Zero-range trimers of two identical ¹⁶⁸Er bosons and one ⁴⁰K atom

Two identical ¹⁶⁸Er bosons and one ⁴⁰K atom are at rest in the continuum, with orbital angular momentum L = 0. Units are such that ħ²/2m = 5/21 and 1. The ¹⁶⁸Er–⁴⁰K pairs alone have zero-range s-wave forces, which act only while the third particle's wave number q is below Λ = 1. The scattering length is a = −50, −200, −3000, ∞, 1000, 200 or 20. Enclose the trimers' energies E = −B.

Bounds and ranges are rounded outwards (lower ends down, upper ends up), with λ rounded up. Percentage excesses and successive ratios come from the printed bounds.

Counting levels. Below the dimer threshold, the number of levels under −B equals the number of eigenvalues above 1 of the Skorniakov–Ter-Martirosian kernel K(q, q′) on 0 < q < Λ (Birman–Schwinger). With k = ħ²/2m, a pair ij and its spectator l have kinetic energy κp² + νq², where κ = kᵢ + kⱼ and ν = kₗ + kᵢkⱼ/κ, and d(q) is the pair's inverse scattering amplitude. Passing a particle k from a pair κ to a pair κ′ contributes w/(π sin φ) times the Legendre function Q₀(z) = artanh(1/z), where sin φ = k/√(κκ′) and w counts the exchanges:
¹⁶⁸Er–⁴⁰K has κ = 26/21 and ν ≈ 0.4304, so d(q) = √(0.3476q² + (21/26)B) − 1/a;
w = 1 and sin φ ≈ 0.8077 give K ≈ 0.3941 Q₀[((26/21)q² + (26/21)q′² + B)/(2qq′)]/√(d(q) d(q′)).
These decimals are rounded, and everything is calculated from the unrounded κ, ν and sin φ.

Scale invariance. At B = 1/a = 0 and without the cut-off, K multiplies q^(is − 1/2) by 2w sinh(φs)/[s sin 2φ cosh(πs/2)]. At s = 0 and φ ≈ 0.94023 this becomes 2wφ/sin 2φ, which is at most λ = 1.975. It falls to 1 at s₀ ∈ [0.91644, 0.91645], so when every a is infinite there is an Efimov tower, with energy ratios tending to exp(2π/s₀) ≈ 949.6. Since Q₀ is positive and falls as B grows, Schur's test rules out levels below −B if d(q) ≥ λq√(ν/κ) for all q < Λ. Take a = ∞. The worst q is Λ, so B ≤ κ(λΛ√(ν/κ) + 1/a)² − νΛ² ≤ 1.25.

Sharper tests. A trace of K² or K⁴ below 1 also excludes levels. For two-sided bounds, K is interpolated at n Gauss points on each of about 7 panels (more at shallower depths). Analyticity bounds the error in the Hilbert–Schmidt norm by a δ ∝ 3⁻ⁿ, and no eigenvalue moves by more. For the lowest level:
test | B ≥ | B ≤ | its excess over the best lower bound | time
Schur's test | – | 1.25 | 12920% | <0.01 s
tr K² < 1 | – | 0.0124 | 29% | 0.07 s
tr K⁴ < 1 | – | 0.0097268 | 1.3% | 0.05 s
n = 7, δ ≈ 0.16 | 0.0022 | 0.031 | 223% | 0.06 s
n = 10, δ ≈ 0.0060 | 0.00915 | 0.0101 | 5.2% | 0.07 s
n = 14, δ ≈ 7.4×10⁻⁵ | 0.009595 | 0.009607 | 0.064% | 0.08 s
n = 19, δ ≈ 3.0×10⁻⁷ | 0.009600857 | 0.009600934 | 0.00080% | 0.1 s
At that level K's largest eigenvalues in size are about 1.000, 0.301, 0.098, 0.035 and 0.013; all but the 1 are slack in the traces. As the depth below threshold shrinks, the three highest eigenvalues rise (uncertified; the trace runs over all, unrounded):
depth | first | second | third | tr K²
1 | 0.1205 | 0.00399 | 0.00019 | 0.01454
0.1 | 0.5387 | 0.0817 | 0.0155 | 0.2971
0.01 | 0.9933 | 0.2964 | 0.0956 | 1.085
0.001 | 1.298 | 0.5562 | 0.2347 | 2.064
0.0001 | 1.490 | 0.7970 | 0.4000 | 3.076
1×10⁻⁶ | 1.697 | 1.165 | 0.7290 | 5.110
1×10⁻⁸ | 1.797 | 1.402 | 1.003 | 7.144

The spectrum, with n = 19 (14 for the last column) and up to five levels. Depths are measured from the threshold.
a | threshold B | depths of the levels | any other is shallower than
−50 | 0 | [0.004608, 0.004609] | 4×10⁻¹²
−200 | 0 | [0.008251, 0.008252] | 4×10⁻¹²
−3000 | 0 | [0.009508, 0.009509]; [7.054×10⁻⁶, 7.055×10⁻⁶] | 4×10⁻¹²
∞ | 0 | [0.0096008, 0.0096010]; [9.9991×10⁻⁶, 9.9995×10⁻⁶]; [1.0529×10⁻⁸, 1.0531×10⁻⁸]; [1.1087×10⁻¹¹, 1.1090×10⁻¹¹] | 4×10⁻¹²
1000 | 1.238×10⁻⁶ | [0.009877, 0.009878]; [1.947×10⁻⁵, 1.948×10⁻⁵]; [2.036×10⁻⁷, 2.037×10⁻⁷] | 1×10⁻¹⁰
200 | 3.095×10⁻⁵ | [0.01098, 0.01099]; [5.702×10⁻⁵, 5.703×10⁻⁵] | 3×10⁻⁹
20 | 0.003095 | [0.02328, 0.02329]; [0.0001729, 0.0001730] | 3×10⁻⁷
At a = ∞ successive ratios lie in [960.1, 960.2], [949.4, 949.8] and [949.4, 949.9], against the limit of about 949.6. At a = −50, −200 and −3000 the trimer is Borromean, as no pair binds.